Raising a lower bound a few operators at a time: the valence electrons of GeH at 2.20 Å

GeH, with its nuclei 2.20 Å apart along z. We keep 5 electrons in 5 atom-centred combinations of ROHF/def2-SVP orbitals of the doublet, and freeze the other 28. They are 1 = s(Ge), 2 = p(Ge→H), 3 = s(H), 4 = px(Ge), 5 = py(Ge).

Let a_p and b_p remove an up and a down electron from orbital p, and E_pq = a_p†a_q + b_p†b_q. Then H = Σ h_pq E_pq + ½ Σ (pq|rs) (E_pq E_rs − δ_qr E_ps) is defined by these rounded integrals, with h_pq = h_qp and (pq|rs) = (qp|rs) = (rs|pq). Any others are set to zero. That can drop small repulsion integrals, apart from their mean field, which we add to h. With that and the rounding, this H is only a model of the active space. Energies are in millihartree.
h11 = −1785, h22 = −1503, h33 = −1402, h44 = −1425, h55 = −1443, h12 = −136, h13 = −32, h23 = −108
(11|11) = 420, (11|22) = 358, (11|33) = 208, (11|44) = 357, (11|55) = 365, (22|22) = 386, (22|33) = 279, (22|44) = 320, (22|55) = 327, (33|33) = 661, (33|44) = 212, (33|55) = 214, (44|44) = 349, (44|55) = 315, (55|55) = 362
(12|12) = 66, (13|13) = 2, (14|14) = 76, (15|15) = 78, (23|23) = 9, (24|24) = 23, (25|25) = 24, (45|45) = 20
(11|12) = −15, (11|13) = 5, (11|23) = −14, (22|12) = 37, (33|12) = 51, (33|13) = −15, (33|23) = 2, (44|12) = 11, (44|23) = −6, (55|12) = 13, (55|23) = −7
(12|13) = −9, (12|23) = 11, (14|24) = 11, (15|25) = 12

E₀ is the lowest energy of this finite-basis H for 5 electrons with total spin 1/2. ⟨H⟩ is linear in the moments γ_pq = ⟨E_pq⟩ and Γ(pq|rs) = ⟨E_pq E_rs⟩ − δ_qr γ_ps, the spin-free one- and two-electron reduced density matrices (RDMs). As H is real, we can take the state to be real, with γ_pq = γ_qp and Γ(pq|rs) = Γ(rs|pq) = Γ(qp|sr). Minimizing ⟨H⟩ over all values of the moments that meet a chosen set of necessary conditions is a semidefinite program, and gives a lower bound (the variational 2-RDM method, or bootstrap).

Our operators are the excitations E_pq, the triplet excitations M_pq = √6 b_p†a_q, the singlet pairs S_pq = b_q a_p + b_p a_q, the triplet pairs T_pq = √6 a_q a_p, the hole pairs S† and T†, and c_p = √2 a_p and c†. The square roots only clear fractions. Averaging a state over all directions of its spin leaves γ and Γ unchanged, so we always do so, for trial states too. Then γ and Γ determine the averages of our operators' products. Normal ordering gives
⟨E_pq†E_rs⟩ = δ_pr γ_qs + Γ(qp|rs)
⟨M_pq†M_rs⟩ = 3δ_pr γ_qs − Γ(qp|rs) − 2Γ(qs|rp)
⟨S_pq†S_rs⟩ = Γ(pr|qs) + Γ(ps|qr)
For holes, add 2δ_pq w_rs + 2δ_rs w_pq − δ_ps w_rq − δ_rq w_ps to each Γ(pq|rs), where w = δ − γ.

The N-representability conditions that we impose are:
- Sum rules, two for the number of electrons and one for the total spin: R = Σ γ_pp − 5, R_pq = Σ_r Γ(pq|rr) − 4γ_pq and V = Σ Γ(pq|qp) + 4 are zero.
- Box bounds: 0 ≤ γ_pp ≤ 2, 0 ≤ Γ(pp|qq) ≤ 4, and any other γ is within ±1 and Γ within ±2.
- ⟨A†A⟩ ≥ 0 for each single operator A above.
- The square O†O has ⟨O†O⟩ ≥ 0 for every real combination O of the operators in a chosen basis, so that their moment matrix ⟨A†B⟩ is positive semidefinite. It has a block for each type of operator, and the constant 1 counts as type E. Complete blocks give the P (S, T), Q (S†, T†) and G (E, M) conditions.

This H is small enough to diagonalize, so we do that first. To make a trial state, we take the main kets of the exact lowest state, and optimize and round their amplitudes. This trial state, which we don't normalize, gives an upper bound. In its kets, pq creates the singlet pair a_p†b_q† + a_q†b_p†, pp creates a_p†b_p†, and a lone p creates a_p†.
ψ = 50|11 23 4⟩ + 38|11 33 4⟩ + 24|11 22 4⟩ − 6|23 55 4⟩ + 5|11 24 3⟩ − 5|33 55 4⟩ − 3|13 22 4⟩ − 3|22 33 4⟩ − 3|22 55 4⟩
Its energy is U ≈ −5158.588, and its correlation energy, counted from the determinant of its most occupied natural orbitals, is 40. The orbitals hold 1.96, 0.87, 1.13, 1.00 and 0.03 electrons, each rounded separately. By the gap we mean U minus the lower bound, and by a gain or loss a rise or fall of the lower bound. We also solve with complete blocks beforehand, and use that bound and E₀ to judge our progress and decide when to stop.

We start from the 41 operators that come nearest to annihilating ψ, and add 9 by a quick search that, after each solve, takes the candidate with the highest estimated gain per operator. That gives this basis:
Block E: E11, E12, E13, E14, E15, E23, E24, E25, E32, E35, E44, E45, E55
Block M: M11, M12, M13, M14, M15, M21, M25, M33, M35, M45, M55
Block S: S15, S25, S35, S44, S45, S55
Block S†: S11†, S12†, S13†, S14†, S15†, S22†, S44†, S55†
Block T: T15, T23, T25, T35, T45
Block T†: T12†, T13†, T14†, T15†, T23†
Block c: c5
Block c†: c1†
The bound is then −5342.1.

At each step we look for single operators or small groups that would rule out the current minimizer, and shortlist them, mainly by cheap estimates that use ψ. We try each candidate by solving again, and keep the one that raises the bound most per operator. Those that we show or work through are picked afterwards: the winner, and a sample that favours large gains and violations. Choices are made before rounding, and ties or very near ties are broken arbitrarily. Gains, losses and computed bounds follow from the rounded gaps, so a very small gain or loss shows as zero. Moments, matrix entries, weights and other diagnostics are each rounded from unrounded values, so they can disagree in the last digits, or show as zero when small. Numbers are computed in floating point unless they are called proved. Proved bounds are rounded outwards, and the windows between them come from the printed numbers, as do percentages. By the minimizer we mean the optimal moments, taken near their analytic centre if they aren't unique.

In tables, O combines the new operators, and perhaps some already in the basis, so that its square has a negative average at the minimizer.

Steps 1 to 4, showing only what we keep:
step | gap | add | O | ⟨O†O⟩ | in ψ | gain
1 | 183.5 | E33 | E33 + 0.9 E23 − 0.8 E11 | −3.4 | 0.45 | 94.3
2 | 89.2 | M32 | M32 − 0.5 M33 | −1.1 | 0.03 | 36.0
3 | 53.2 | M31 | M13 − 0.8 M31 | −7.7 | 1.6 | 13.5
4 | 39.7 | M23 | M23 − M32 + 0.9 M33 | −1.4 | 0.39 | 5.0

The dual solution is a certificate: it writes ⟨H⟩ as the bound plus nonnegative terms, such as weighted squares. A term's slack is its value in ψ, so the slacks add up to the gap and show where the bound, or ψ, falls short. In a tight certificate, an operator's square can therefore have a large weight only if the operator nearly annihilates ψ. A certificate's split into squares isn't unique, so squares that we quote in different places can come from different splits. If a square averages to −v at the minimizer, forcing it up to zero should raise the bound by about kv²/2, where k is its stiffness. A new operator often gains more than that, since it allows other squares too. One extra solve gives the stiffness of every square: 1/k = gᵀ(∇²Φ)⁻¹g, where g is the gradient of that average with respect to the independent moments, and Φ = −μ Σ log det is the interior-point solver's barrier, summed over the blocks and scalar inequalities, at the central path's point with μ = gap/200.

Step 5. The gap is 34.7. We try 26 candidates, and show 7.
Slack in each block or other part of the certificate, leaving out any that rounds to zero: box bounds 0.2, single operators 7.5, E 10.4, M 3.0, S 0.5, S† 13.1.
Terms with most slack, taking at most one from each block: the square of S11† + 0.32 S12† + 0.31 S55† + 0.31 S22† + … with weight 62 has 11; the square of E12 + 0.52 E32 − 0.45 E44 + 0.39 E13 + … with weight 37 has 6.
The off-diagonal moments that lower the minimizer's energy most, relative to ψ, are Γ(25|25) = −0.73 (0.00 in ψ; coefficient 24 in ⟨H⟩, counting every term with this moment), Γ(12|33) = −0.11 (0.04 in ψ; coefficient 102 in ⟨H⟩), Γ(15|51) = −0.19 (0.00 in ψ; coefficient 78 in ⟨H⟩) and γ13 = 0.09 (−0.02 in ψ; coefficient −64 in ⟨H⟩).
add | lowest eigenvector of the enlarged matrix | eigenvalue −v | eigenvector's square in ψ | k | kv²/2 | gain
E22 | 0.6 E22 + 0.6 E32 − 0.4 E44 − 0.3 E33 + … | −0.22 | 0.046 | 49 | 1.2 | 3.9
M44 | 0.6 M23 + 0.5 M33 + 0.5 M44 + 0.3 M32 + … | −1.0 | 0.63 | 0.028 | <0.1 | 6.0
M51 | 0.7 M15 + 0.5 M35 + 0.4 M25 − 0.1 M51 | −0.072 | 0.0076 | 22 | 0.1 | 0.1
M52 | 0.8 M25 − 0.5 M52 + 0.2 M15 + 0.1 M35 | −1.1 | 0.79 | 0.26 | 0.2 | 0.4
S22 | 0.7 S55 + 0.7 S22 − 0.08 S44 | −1.4 | 0.22 | 0.61 | 0.6 | 1.5
S23† | 0.8 S22† + 0.5 S23† + 0.3 S55† − 0.1 S44† + … | −0.75 | 0.35 | 0.17 | <0.1 | 2.6
S33† | 0.6 S22† − 0.6 S33† + 0.3 S11† + 0.3 S55† + … | −0.32 | 0.34 | 0.13 | <0.1 | 0.1
We keep M44, which flips the spin in px(Ge). The new certificate has M44 in the square of M33 + 0.77 M23 − 0.77 M32 + 0.2 M44 − 0.19 M21 − 0.14 M12 + …, with weight 16, and its cross terms with M44 supply 4.4 of the coefficient 22 of Γ(14|42) in ⟨H⟩.

Step 6. The gap is 28.71. We try 27 candidates, and show 8.
The minimizer has Γ(25|25) = −1.09 (0.00 in ψ; coefficient 24 in ⟨H⟩), Γ(22|22) = 0.38 and Γ(55|55) = 0.00. For O = S55 + 0.8 S22,
⟨O†O⟩ = 2Γ(55|55) + 1.28Γ(22|22) + 3.2Γ(25|25) = 0.00 + 0.49 − 3.49 = −3.00, against 0.31 in ψ.
Adding S22 would give the enlarged matrix the lowest eigenvalue −1.8, whose eigenvector's square has stiffness 0.58, which suggests a gain of 0.94. It gains 4.18.
Other candidates:
add | eigenvector | −v | in ψ | k | kv²/2 | gain
E52 | 0.8 E25 + 0.6 E52 + 0.1 E15 + 0.07 E35 | −0.69 | 0.33 | 2.2 | 0.52 | 1.35
M22 | 0.7 M22 − 0.6 M23 − 0.2 M32 + 0.2 M33 + … | −1.1 | 0.15 | 5.9 | 3.6 | 7.73
M52 | 0.8 M25 − 0.6 M52 + 0.1 M15 + 0.09 M35 | −2.0 | 1.0 | 0.21 | 0.42 | 0.61
S12 | S55 + 0.3 S12 − 0.1 S44 | −0.075 | 0.12 | 41 | 0.12 | 0.27
S23† | 0.7 S22† + 0.5 S23† + 0.4 S55† + 0.09 S12† + … | −0.77 | 0.70 | 0.084 | 0.02 | 0.29
S33† | 0.6 S22† − 0.6 S33† + 0.4 S55† + 0.2 S11† + … | −0.33 | 0.64 | 0.066 | <0.01 | 0.16
T12, T13 | 0.9 T23 + 0.4 T12 − 0.3 T13 | −0.076 | 0.082 | 86 | 0.25 | 0.53
We keep M22, which flips the spin in p(Ge→H). The operator M22 − 0.9 M23 takes an electron from the antibonding combination of p(Ge→H) and s(H), φ2 − 0.9φ3 (where φ_p is orbital p), which holds only 0.10 electrons. So its square averages to only 0.19 in ψ, against 2.1 for M22 alone. The new certificate has M22 in the square of M13 + 0.83 M23 − 0.54 M22 + 0.5 M33 + …, with weight 19, and its cross terms with M22 supply −52 of the coefficient −216 of γ23 in ⟨H⟩.

Step 7. The gap is 20.98. We try 23 candidates, and show 7.
Terms with most slack: the square of S11† + 0.32 S22† + 0.27 S55† + 0.26 S12† + … with weight 70 has 9; the square of M13 + 0.52 M23 − 0.39 M22 + 0.31 M32 + … with weight 25 has 3.6.
The minimizer has Γ(22|22) = 0.10 (0.18 in ψ) and γ22 = 0.81 (0.87 in ψ). For A = E22, B = E44, C = E23 and D = E32,
⟨A†A⟩ = γ22 + Γ(22|22) = 0.915
⟨A†B⟩ = Γ(22|44) = 0.849, ⟨B†B⟩ = γ44 + Γ(44|44) = 0.99
⟨A†C⟩ = γ23 + Γ(22|23) = 1.16, ⟨B†C⟩ = Γ(23|44) = 0.81, ⟨C†C⟩ = γ33 + Γ(23|32) = 1.77
⟨A†D⟩ = Γ(22|23) = 0.30, ⟨B†D⟩ = Γ(23|44) = 0.81, ⟨C†D⟩ = Γ(23|23) = 0.26, ⟨D†D⟩ = γ22 + Γ(23|32) = 1.42
So O = A − 0.8B − 0.3C + 0.3D has ⟨O†O⟩ = −0.086, against 0.015 in ψ.
Adding E22 would give eigenvalue −0.063 and stiffness 84, so we expect 0.17. It gains 0.47.
Other candidates:
add | eigenvector | −v | in ψ | k | kv²/2 | gain
E52 | 0.8 E25 + 0.6 E52 + 0.06 E15 + 0.03 E35 | −0.58 | 0.28 | 4.1 | 0.69 | 1.24
M52 | 0.8 M25 − 0.6 M52 + 0.05 M15 + 0.04 M35 | −1.7 | 0.85 | 0.43 | 0.62 | 0.93
S22 | 0.7 S55 + 0.7 S22 + … | −1.7 | 0.21 | 1.0 | 1.4 | 5.61
S23† | 0.8 S22† + 0.5 S23† + 0.4 S55† + 0.09 S12† + … | −0.52 | 0.50 | 0.11 | 0.01 | 0.88
S33† | 0.7 S22† − 0.6 S33† + 0.3 S55† + 0.1 S11† + … | −0.35 | 0.47 | 0.075 | <0.01 | 0.51
T24†, T34† | 0.8 T34† + 0.5 T24† − 0.3 T14† | −0.11 | 0.15 | 13 | 0.08 | 0.17
We keep S22, which takes a singlet pair from p(Ge→H). The new certificate has S22 in the square of S55 + 0.92 S44 + 0.55 S22, with weight 4.0, and its cross terms with S22 supply 8.7 of the coefficient 24 of Γ(25|25) in ⟨H⟩.

Step 8. The gap is 15.37. We try 30 candidates, and show 8.
Terms with most slack: the square of S11† + 0.32 S12† + 0.2 S55† + 0.2 S22† + … with weight 98 has 3.3; the square of M11 − 0.64 M33 − 0.5 M23 + 0.39 M32 + … with weight 19 has 3.1; the square of E33 + 0.81 E12 − 0.53 E11 + 0.37 E23 + … with weight 47 has 2.4.
The minimizer has Γ(33|55) = 0.26 (0.04 in ψ) and Γ(23|55) = 0.17 (0.03 in ψ; coefficient −14 in ⟨H⟩). For A = M35, B = M15, C = M25 and D = M52,
⟨A†A⟩ = 3γ55 − 2Γ(33|55) − Γ(35|53) = 0.2092
⟨A†B⟩ = −2Γ(13|55) − Γ(15|53) = 0.0859, ⟨B†B⟩ = 3γ55 − 2Γ(11|55) − Γ(15|51) = 0.192
⟨A†C⟩ = −2Γ(23|55) − Γ(25|53) = −0.2728, ⟨B†C⟩ = −2Γ(12|55) − Γ(15|52) = 0.017, ⟨C†C⟩ = 3γ55 − 2Γ(22|55) − Γ(25|52) = 0.463
⟨A†D⟩ = −3Γ(25|35) = 0, ⟨B†D⟩ = −3Γ(15|25) = 0.364, ⟨C†D⟩ = −3Γ(25|25) = 0.055, ⟨D†D⟩ = 3γ22 − 2Γ(22|55) − Γ(25|52) = 2.23
So O = A − 0.6B + 0.6C + 0.1D has ⟨O†O⟩ = −0.012, against 0.068 in ψ.
Adding M52 would give eigenvalue −0.0080 and stiffness 0.41, so we expect less than 0.01. It gains 0.00. The new minimizer satisfies this square mainly by moving Γ(25|35) from 0 to −0.050.
Other candidates:
add | eigenvector | −v | in ψ | k | kv²/2 | gain
E21 | 0.6 E12 + 0.6 E33 − 0.3 E11 + 0.1 E21 + … | −0.014 | 0.038 | 11000 | 1.1 | 1.45
E22 | 0.7 E22 + 0.4 E32 − 0.3 E44 − 0.3 E33 + … | −0.094 | 0.0084 | 100 | 0.44 | 0.56
E51 | 0.9 E15 + 0.3 E25 + 0.2 E51 + 0.06 E35 | −0.046 | 0.0044 | 1300 | 1.4 | 1.25
M51 | 0.7 M35 − 0.5 M15 + 0.4 M25 + 0.05 M51 | −0.0050 | 0.0079 | 27 | <0.01 | 0.00
S33 | 0.8 S22 − 0.4 S33 + 0.2 S44 + 0.2 S55 | −0.13 | 0.025 | 0.13 | <0.01 | 0.52
S35† | S15† + 0.1 S35† | −0.010 | 0.019 | 770 | 0.04 | 0.01
T24†, T34† | 0.8 T34† + 0.6 T24† − 0.3 T14† | −0.12 | 0.14 | 13 | 0.09 | 0.14
We keep E21, which moves an electron from s(Ge) to p(Ge→H).

Step 9. The gap is 13.92. We try 29 candidates, and show 11.
(a) The minimizer has Γ(15|51) = −0.231 (0.00 in ψ; coefficient 78 in ⟨H⟩), γ11 = 1.91, γ55 = 0.234 and Γ(15|15) = −0.26. For O = E15 + 0.2 E51,
⟨O†O⟩ = [γ55 + Γ(15|51)] + 0.04[γ11 + Γ(15|51)] + 0.4Γ(15|15) = 0.003 + 0.067 − 0.104 = −0.034, against 0.011 in ψ.
Adding E51 would give eigenvalue −0.044 and stiffness 1400, so we expect 1.4. It gains 1.01.
(b) The minimizer has Γ(55|55) = 0.007 (0.032 in ψ) and Γ(11|11) = 1.88. For O = S55 + 0.1 S11,
⟨O†O⟩ = 2Γ(55|55) + 0.02Γ(11|11) + 0.4Γ(15|15) = 0.014 + 0.038 − 0.104 = −0.052, against 0.0032 in ψ.
Adding S11 would give eigenvalue −0.077 and stiffness 190, so we expect 0.56. It gains 0.65.
(c) The minimizer has Γ(22|22) = 0.100 (0.18 in ψ), Γ(23|23) = 0.245 and Γ(33|33) = 0.41. For O = S22 − 0.6 S33,
⟨O†O⟩ = 2Γ(22|22) + 0.72Γ(33|33) − 2.4Γ(23|23) = 0.200 + 0.295 − 0.588 = −0.093, against 0.019 in ψ.
Adding S33 would give eigenvalue −0.11 and stiffness 0.059, so we expect less than 0.01. It gains 0.21.
Gains from other candidates: E34 → 0.64; M51 → 0.02; S12 and S13 → 0.69; S13 → 0.18; S23 → 0.08; S24† → 0.15; S34† → 0.07; T24† and T34† → 0.17.
We keep E51, which moves an electron from s(Ge) to py(Ge). To see why E15 and E51 go together, note that E15|23 55 4⟩ = E51|11 23 4⟩. These kets have amplitudes −6 and 50 in ψ, so they cancel in E15 + 0.12 E51. Its square averages to 0.00032 in ψ, against 0.032 for E15 alone. The new certificate has E51 in the square of E15 + 0.23 E25 + 0.15 E51 + 0.05 E35, with weight 29.

Step 10. The gap is 12.91. We try 27 candidates.
As a check, we then solve for each operator not yet in block E, with these gains: the constant → 0.05; E22 → 0.05; E31 → 0.26; E34 → 0.73; E41 → 0.04; E42 → 0.02; E43 → 0.00; E52 → 0.16; E53 → 0.00; E54 → 0.00.
And for each not yet in block S: S11 → 0.51; S12 → 0.16; S13 → 0.15; S14 → 0.00; S23 → 0.00; S24 → 0.00; S33 → 0.04; S34 → 0.00.
And for each not yet in block S†: S23† → 0.04; S24† → 0.06; S25† → 0.02; S33† → 0.08; S34† → 0.11; S35† → 0.05; S45† → 0.00.
The same check in block M gives only gains that round to zero.
The best of these is also the best of our candidates. We keep E34, which moves an electron from px(Ge) to s(H). The operator E34 + 0.9 E24 puts an electron into the bonding combination of s(H) and p(Ge→H), φ3 + 0.9φ2, which already holds 1.90 electrons. So its square averages to only 0.089 in ψ, against 0.55 for E34 alone. The new certificate has E34 in the square of E14 + 0.24 E24 + 0.09 E34, with weight 35.

Step 11. The gap is 12.18. We try 27 candidates, and show 9.
Slack by part: single operators 0.3, E 3.6, M 4.1, S 1.1, S† 3.1.
(a) The minimizer has Γ(25|25) = −0.044 (0.00 in ψ; coefficient 24 in ⟨H⟩), Γ(55|55) = 0.017 (0.032 in ψ), Γ(11|11) = 1.90, Γ(12|12) = −0.08, Γ(15|15) = −0.20 and Γ(22|22) = 0.12. For O = S55 + 0.4 S22 + 0.1 S11,
⟨O†O⟩ = 2Γ(55|55) + 0.32Γ(22|22) + 0.02Γ(11|11) + 1.6Γ(25|25) + 0.4Γ(15|15) + 0.16Γ(12|12) = 0.034 + 0.038 + 0.038 − 0.070 − 0.080 − 0.013 = −0.053, against 0.063 in ψ.
Adding S11 would give eigenvalue −0.060 and stiffness 490, so we expect 0.88. It gains 0.55.
(b) The minimizer has γ55 = 0.42 (0.03 in ψ) and Γ(15|51) = −0.39 (0.00 in ψ; coefficient 78 in ⟨H⟩). For A = S15† and B = S25†,
⟨A†A⟩ = 2 − γ11 − γ55 + Γ(11|55) + Γ(15|51) = 0
⟨A†B⟩ = −γ12 + Γ(12|55) + Γ(15|52) = −0.077, ⟨B†B⟩ = 2 − γ22 − γ55 + Γ(22|55) + Γ(25|52) = 0.86
So O = A + 0.1B has ⟨O†O⟩ = −0.0068, against 0.0080 in ψ.
Adding S25† would give eigenvalue −0.0067 and stiffness 2200, so we expect 0.05. It gains 0.08.
Gains from other candidates: E41 → 0.18; S13 → 0.10; S23 → 0.07; S33 → 0.16; S33† → 0.01; T12 and T13 → 0.02; T24† and T34† → 0.03.
We keep S11, which takes a singlet pair from s(Ge). Note that S55|23 55 4⟩ = S11|11 23 4⟩. These kets have amplitudes −6 and 50 in ψ, so they cancel in S55 + 0.12 S11. Its square averages to 0.00055 in ψ, against 0.063 for S55 alone. The new certificate has S11 in the square of S55 + 0.78 S44 + 0.58 S22 + 0.17 S11, with weight 4.9.

Step 12. The gap is 11.63. We try 28 candidates, and show 6.
add | eigenvector | −v | in ψ | k | kv²/2 | gain
S12 | 0.7 S44 + 0.6 S55 + 0.4 S22 + 0.07 S12 + … | −0.0039 | 0.064 | 680 | 0.01 | 0.02
S23 | 0.8 S22 + 0.4 S55 − 0.3 S23 + 0.3 S44 + … | −0.12 | 0.017 | 0.065 | <0.01 | 0.24
S33 | 0.8 S22 − 0.4 S33 + 0.4 S55 + 0.2 S44 + … | −0.12 | 0.019 | 0.055 | <0.01 | 0.32
S25† | S15† + 0.09 S25† | −0.0071 | 0.0068 | 2200 | 0.06 | 0.09
S33† | 0.6 S33† − 0.6 S11† − 0.4 S22† − 0.3 S12† + … | −0.039 | 0.015 | 0.18 | <0.01 | 0.02
T12, T13 | 0.9 T23 + 0.4 T12 − 0.3 T13 | −0.027 | 0.056 | 74 | 0.03 | 0.03
We keep S33, which takes a singlet pair from s(H). Note that S22|11 22 4⟩ = S33|11 33 4⟩. These kets have amplitudes 24 and 38 in ψ, so they cancel in S22 − 0.63 S33. Its square averages to 0.018 in ψ, against 0.37 for S22 alone. The new certificate has S33 in the square of S22 − 0.6 S33 + 0.04 S11, with weight 8.2.

Step 13. The gap is 11.31. We try 25 candidates, and show 13.
Terms with most slack: the square of S11† + 0.4 S12† + 0.2 S44† + 0.19 S22† + … with weight 85 has 2.5; the square of M11 − 0.83 M23 − 0.57 M13 − 0.51 M33 + … with weight 16 has 2.0.
(a) The minimizer has Γ(11|44) = 1.24 (1.96 in ψ). For A = S14†, B = S24† and C = S34†,
⟨A†A⟩ = 2 − γ11 − γ44 + Γ(11|44) + Γ(14|41) = 0
⟨A†B⟩ = −γ12 + Γ(12|44) + Γ(14|42) = −0.035, ⟨B†B⟩ = 2 − γ22 − γ44 + Γ(22|44) + Γ(24|42) = 0.65
⟨A†C⟩ = −γ13 + Γ(13|44) + Γ(14|43) = −0.043, ⟨B†C⟩ = −γ23 + Γ(23|44) + Γ(24|43) = −0.56, ⟨C†C⟩ = 2 − γ33 − γ44 + Γ(33|44) + Γ(34|43) = 0.81
So O = A + 0.2B + 0.2C has ⟨O†O⟩ = −0.018, against 0.018 in ψ.
Adding S24† and S34† would give eigenvalue −0.017 and stiffness 290, so we expect 0.04. They gain 0.11, and separately they gain 0.03 and 0.02.
(b) The minimizer has γ55 = 0.44 (0.03 in ψ) and Γ(15|51) = −0.40 (0.00 in ψ; coefficient 78 in ⟨H⟩). For A = S15† and B = S25†,
⟨A†A⟩ = 2 − γ11 − γ55 + Γ(11|55) + Γ(15|51) = 0
⟨A†B⟩ = −γ12 + Γ(12|55) + Γ(15|52) = −0.094, ⟨B†B⟩ = 2 − γ22 − γ55 + Γ(22|55) + Γ(25|52) = 0.84
So O = A + 0.1B has ⟨O†O⟩ = −0.010, against 0.0080 in ψ.
Adding S25† would give eigenvalue −0.010 and stiffness 2000, so we expect 0.10. It gains 0.18.
(c) The minimizer has Γ(15|35) = 0.15 (0.00 in ψ; coefficient 0 in ⟨H⟩), Γ(11|22) = 1.56, Γ(11|23) = 1.73, Γ(11|33) = 2.19, Γ(12|21) = −0.80, Γ(12|31) = −0.86, Γ(13|31) = −1.07, Γ(15|25) = −0.02 and Γ(55|55) = 0.03. For O = S55 + 0.7 S12 − 0.7 S13,
⟨O†O⟩ = 2Γ(55|55) + 0.49[Γ(11|22) + Γ(12|21)] + 0.49[Γ(11|33) + Γ(13|31)] + 2.8Γ(15|25) − 2.8Γ(15|35) − 0.98[Γ(11|23) + Γ(12|31)] = 0.06 + 0.37 + 0.55 − 0.06 − 0.42 − 0.85 = −0.35, against 0.14 in ψ.
Adding S12 and S13 would give eigenvalue −0.20 and stiffness 10, so we expect 0.20. They gain 1.32, and separately they gain 0.25 and 0.17.
Gains from other candidates: E22 → 0.05; E31 → 0.22; E41 → 0.22; E42 → 0.00; E53 → 0.01; S12 → 0.25; S13 → 0.17; S23 → 0.00; S25† and S35† → 0.25; T12 and T13 → 0.04.
We keep S12 and S13. The operator S13 − 1.2 S12 takes an electron from the antibonding combination of s(H) and p(Ge→H), φ3 − 1.2φ2, which holds only 0.10 electrons. So its square averages to only 0.23 in ψ, against 1.1 for S13 alone. The new certificate has S13 in the square of S22 − 0.74 S33 − 0.65 S12 + 0.45 S13 + …, with weight 7.1, and its cross terms with S13 supply −4.2 of the coefficient −18 of Γ(12|31) in ⟨H⟩.

Step 14. The gap is 9.99. We try 21 candidates, and show 7.
add | eigenvector | −v | in ψ | k | kv²/2 | gain
E22 | 0.6 E33 − 0.5 E22 − 0.4 E32 + 0.3 E23 + … | −0.023 | 0.0008 | 360 | 0.10 | 0.13
E22, E31 | 0.5 E22 + 0.4 E12 − 0.4 E33 + 0.4 E32 + … | −0.046 | 0.015 | 210 | 0.22 | 0.28
E41 | E14 + 0.3 E24 + 0.1 E41 + 0.09 E34 | −0.017 | 0.037 | 2900 | 0.42 | 0.36
M52, M53 | 0.8 M35 + 0.5 M25 − 0.1 M53 + 0.09 M52 + … | −0.012 | 0.020 | 18 | <0.01 | 0.01
S23 | 0.5 S55 − 0.5 S23 + 0.4 S33 + 0.4 S44 + … | −0.14 | 0.015 | 0.016 | <0.01 | 0.04
S23† | 0.8 S11† − 0.3 S12† + 0.3 S13† − 0.2 S23† + … | −0.0041 | 0.023 | 0.90 | <0.01 | 0.00
S33† | 0.7 S33† + 0.6 S11† − 0.2 S22† + 0.2 S13† + … | −0.11 | 0.030 | 57 | 0.34 | 0.34
We keep E41, which moves an electron from s(Ge) to px(Ge). The new certificate has E41 in the square of E14 + 0.3 E24 + 0.1 E34 + 0.07 E41, with weight 37.

Step 15. The gap is 9.63. We try 21 candidates, and show 8.
(a) The minimizer has Γ(13|13) = −0.08 (−0.02 in ψ; coefficient 2 in ⟨H⟩) and γ33 = 1.149 (1.133 in ψ). For A = S33†, B = S11†, C = S22† and D = S55†,
⟨A†A⟩ = 4 − 4γ33 + 2Γ(33|33) = 0.270
⟨A†B⟩ = 2Γ(13|13) = −0.162, ⟨B†B⟩ = 4 − 4γ11 + 2Γ(11|11) = 0.14
⟨A†C⟩ = 2Γ(23|23) = 0.52, ⟨B†C⟩ = 2Γ(12|12) = −0.17, ⟨C†C⟩ = 4 − 4γ22 + 2Γ(22|22) = 0.92
⟨A†D⟩ = 2Γ(35|35) = −0.10, ⟨B†D⟩ = 2Γ(15|15) = −0.45, ⟨C†D⟩ = 2Γ(25|25) = −0.06, ⟨D†D⟩ = 4 − 4γ55 + 2Γ(55|55) = 2.89
So O = A + 0.8B − 0.4C + 0.1D has ⟨O†O⟩ = −0.12, against 0.026 in ψ.
Adding S33† would give eigenvalue −0.095 and stiffness 59, so we expect 0.27. It gains 0.25.
(b) The minimizer has Γ(34|34) = −0.049 (0.00 in ψ; coefficient 0 in ⟨H⟩), Γ(22|33) = 0.72, Γ(23|32) = 0.64, Γ(23|33) = 0.527, Γ(24|34) = 0, Γ(33|33) = 0.433 and Γ(44|44) = 0.013. For O = S44 + 0.8 S33 − 0.6 S23,
⟨O†O⟩ = 2Γ(44|44) + 1.28Γ(33|33) + 0.36[Γ(22|33) + Γ(23|32)] + 3.2Γ(34|34) − 2.4Γ(24|34) − 1.92Γ(23|33) = 0.026 + 0.554 + 0.490 − 0.157 + 0.000 − 1.012 = −0.099, against 0.008 in ψ.
Adding S23 would give eigenvalue −0.14 and stiffness 0.015, so we expect less than 0.01. It gains 0.08.
Gains from other candidates: the constant → 0.05; E22 and E31 → 0.30; E42 and E43 → 0.07; M51 → 0.00; M51, M52 and M53 → 0.00; T24† and T34† → 0.03.
We keep S33†, which puts a singlet pair into s(H). Note that S33†|11 22 4⟩ = S22†|11 33 4⟩. These kets have amplitudes 24 and 38 in ψ, so they cancel in S33† − 0.63 S22†. Its square averages to less than 0.0001 in ψ, against 0.35 for S33† alone. The new certificate has S33† in the square of S33† + 0.76 S11† + 0.47 S13† − 0.42 S22† + …, with weight 2.6.

Step 16. The gap is 9.38. We try 20 candidates, and show 10.
(a) The minimizer has Γ(23|33) = 0.522 (0.548 in ψ; coefficient 4 in ⟨H⟩) and γ33 = 1.144 (1.133 in ψ). For A = S33† and B = S23†,
⟨A†A⟩ = 4 − 4γ33 + 2Γ(33|33) = 0.288
⟨A†B⟩ = −2γ23 + 2Γ(23|33) = −0.663, ⟨B†B⟩ = 2 − γ22 − γ33 + Γ(22|33) + Γ(23|32) = 1.36
So O = A + 0.5B has ⟨O†O⟩ = −0.035, against less than 0.0001 in ψ.
Adding S23† would give eigenvalue −0.037 and stiffness 0.68, so we expect less than 0.01. It gains 0.40.
(b) The minimizer has Γ(24|43) = −0.22 (−0.46 in ψ; coefficient 0 in ⟨H⟩), γ22 = 0.84, γ23 = 0.85, γ33 = 1.14, Γ(24|42) = −0.52 and Γ(34|43) = −0.18. For O = E42 − 0.6 E43,
⟨O†O⟩ = [γ22 + Γ(24|42)] + 0.36[γ33 + Γ(34|43)] − 1.2[γ23 + Γ(24|43)] = 0.320 + 0.346 − 0.756 = −0.090, against 0.063 in ψ.
Adding E42 and E43 would give eigenvalue −0.077 and stiffness 2.8, so we expect 0.01. They gain 0.10, though neither helps alone.
Gains from other candidates: E22 and E31 → 0.25; E31 → 0.15; M51 and M53 → 0.00; S23 → 0.08; S24† → 0.05; S25† → 0.08; T12 and T13 → 0.01; T24† and T34† → 0.00.
We keep S23†, which puts a singlet pair into p(Ge→H) and s(H). Note that S33†|11 22 4⟩ = −S23†|11 23 4⟩. These kets have amplitudes 24 and 50 in ψ, so they cancel in S33† + 0.48 S23†. Its square averages to 0.0009 in ψ, against 0.35 for S33† alone. The new certificate has S23† in the square of S33† + 0.36 S23† + 0.23 S13† − 0.08 S11† + …, with weight 27, and its cross terms with S23† supply −3.0 of the coefficient −18 of Γ(12|13) in ⟨H⟩.

With 17 operators added, the bound is −5167.57 and the gap is 8.98. We stop here to keep the program small.

To judge what completing one block would gain, we can add up kv²/2 over the negative eigenvectors that it would have at the last minimizer:
block | lowest eigenvalue | Σ kv²/2 | gain
E | −0.081 | 0.20 | 0.87
M | −0.0047 | <0.01 | 0.00
S | −0.24 | 0.27 | 0.32
S† | −0.015 | 0.04 | 0.43
T | −0.036 | 0.29 | 0.35
T† | −0.061 | 0.03 | 0.02
Completing every block, which gives all of P, Q and G, would leave a gap of 7.36. Adding the T1 and T2 conditions as well, ⟨O†O + OO†⟩ ≥ 0 for every cubic O, would leave 1.084.

To see which of the first 15 choices still matter, we take each out of the final basis in turn:
operators | gain when added | loss if removed now
E33 | 94.3 | 53.4
M32 | 36.0 | 10.55
M31 | 13.5 | 4.87
M23 | 5.0 | 10.24
M44 | 6.0 | 7.47
M22 | 7.73 | 5.44
S22 | 5.61 | 6.57
E21 | 1.45 | 0.89
E51 | 1.01 | 0.85
E34 | 0.73 | 0.98
S11 | 0.55 | 0.83
S33 | 0.32 | 1.83
S12, S13 | 1.32 | 1.75
E41 | 0.36 | 0.29
S33† | 0.25 | 0.65

Every eigenstate is also stationary, with ⟨[H, E_pq]⟩ = 0, which is linear in the same moments.
This is what the most violated of these conditions would have gained at step 6, where the gap was 28.71 and our choice gained 7.73:
condition | value at the minimizer | gain
⟨[H, E12]⟩ = 0 | 20 | 0.44
⟨[H, E13]⟩ = 0 | −46 | 0.00
⟨[H, E23]⟩ = 0 | −32 | 0.00
Imposing them for all p and q gains 0.58 at that step, 0.18 with the final basis, and 0.00 with complete blocks.

For a proof in whole numbers, we take the conditions that we chose, and leave out operators or split blocks wherever that loses little. We then search for whole numbers near their sum-of-squares certificate for 20⟨H⟩, by lattice reduction and simulated annealing, having found nothing good enough for 4⟨H⟩ or 10⟨H⟩. Each Gram matrix Z below is given by its lower triangle. It is positive semidefinite, since in Gaussian elimination every pivot is positive, and so Σ Z_AB ⟨A†B⟩ ≥ 0.

E33: 2705
E11: −982 359
E32: −953 344 338
E55: −902 328 317 305
E44: −877 317 309 293 288
E23: 686 −251 −240 −230 −222 176
E12: 494 −185 −168 −165 −161 129 127
E13: −225 74 84 74 80 −51 −36 53
E21: 165 −60 −58 −55 −54 42 33 −16 11
Pivots: 2705, 2.5, 0.70, 3.9, 1.3, 0.20, 10, 3.8, 0.08

E14: 639
E24: 222 80
E34: 84 30 12
E41: 48 16 6 4
Pivots: 639, 2.9, 0.73, 0.22

E15: 516
E25: 173 66
E35: 63 27 13
E51: 74 26 10 11
Pivots: 516, 8.0, 1.0, 0.20

M11: 1152
M32: −184 410
M23: 209 −292 392
M22: −227 197 −271 279
M33: 21 −252 205 −47 252
M13: −157 −72 147 −117 47 143
M31: 285 −68 98 −112 0 0 87
M21: 222 −30 60 −82 −20 −3 68 55
M12: 165 19 37 −46 −27 −6 49 41 47
M55: −46 −71 63 −30 60 33 −6 −10 −13 21
M44: 3 −63 78 −44 54 34 8 2 −1 17 18
Pivots: 1152, 381, 178, 85, 0.29, 15, 1.0, 0.02, 4.0, 0.33, 0.01

S22: 426
S55: 64 190
S44: 56 44 151
S33: −240 −9 −8 143
S12: −108 53 47 77 75
S13: 57 −44 −42 −45 −52 38
S11: 26 23 13 −11 3 −4 4
Pivots: 426, 180, 137, 1.3, 4.3, 0.66, 0.13

S25: 90
S35: −43 23
S15: 21 −9 6
Pivots: 90, 2.5, 0.67

S11†: 2030
S33†: 21 435
S12†: 332 −80 97
S23†: −13 179 −33 76
S22†: 349 −33 68 −15 66
S13†: 228 97 20 36 28 59
S44†: 343 8 55 0 59 39 59
S55†: 330 9 54 0 56 39 56 54
Pivots: 2030, 435, 27, 1.7, 0.37, 4.6, 0.90, 0.07

Single squares, with |O|² = O†O: 264|S45|² + 639|S15†|² + 685|S14†|²
Sum rules: −17852 R + 3127 R11 + 872 R12 − 76 R13 + 3611 R22 − 384 R23 + 3402 R33 + 2700 R44 + 2779 R55 + 102 V
Subtract the averages of all these from 20⟨H⟩. For example, these coefficients of 20⟨H⟩ split as follows:
γ12: −5440 = −370 (E) + 90 (M) − 1672 (S†) − 3488 (sum rules)
γ23: −4320 = −1978 (E) − 3174 (M) − 696 (S†) + 1536 (sum rules) − 8 (remainder)
Γ(11|23): −560 = 186 (E) − 298 (M) − 104 (S) + 40 (S†) − 384 (sum rules)
Γ(12|21): 1320 = 138 (E) + 806 (M) + 75 (S) + 97 (S†) + 204 (sum rules)
Γ(12|31): −360 = −72 (E) − 224 (M) − 104 (S) + 40 (S†)
Γ(14|41): 1520 = 643 (E) − 12 (M) + 685 (single squares) + 204 (sum rules)
Γ(15|15): 1560 = 148 (E) + 92 (S) + 1320 (S†)
Γ(23|32): 180 = 514 (E) − 614 (M) + 76 (S†) + 204 (sum rules)
Γ(23|44): −240 = 174 (E) − 30 (M) − 384 (sum rules)
Γ(24|42): 460 = 80 (E) + 176 (M) + 204 (sum rules)
The remainder is −103356 − 7γ11 − 8γ23 + Γ(11|55) + Γ(22|33) + Γ(22|44) + Γ(33|33) + 34Γ(44|44) + 5Γ(44|55) + 9Γ(55|55), which by the box bounds is at least −103378.
So E₀ ≥ −103378/20. The computed bound was −5167.57, so this shorter proof gives up 1.33.

With the trial state, we have proved −5168.90 ≤ E₀ ≤ −5158.58, a window of 10.32, or 26% of ψ's correlation energy. Our earlier diagonalization gave E₀ ≈ −5159.22, so the lower bound is off by 9.68 and the upper by 0.64.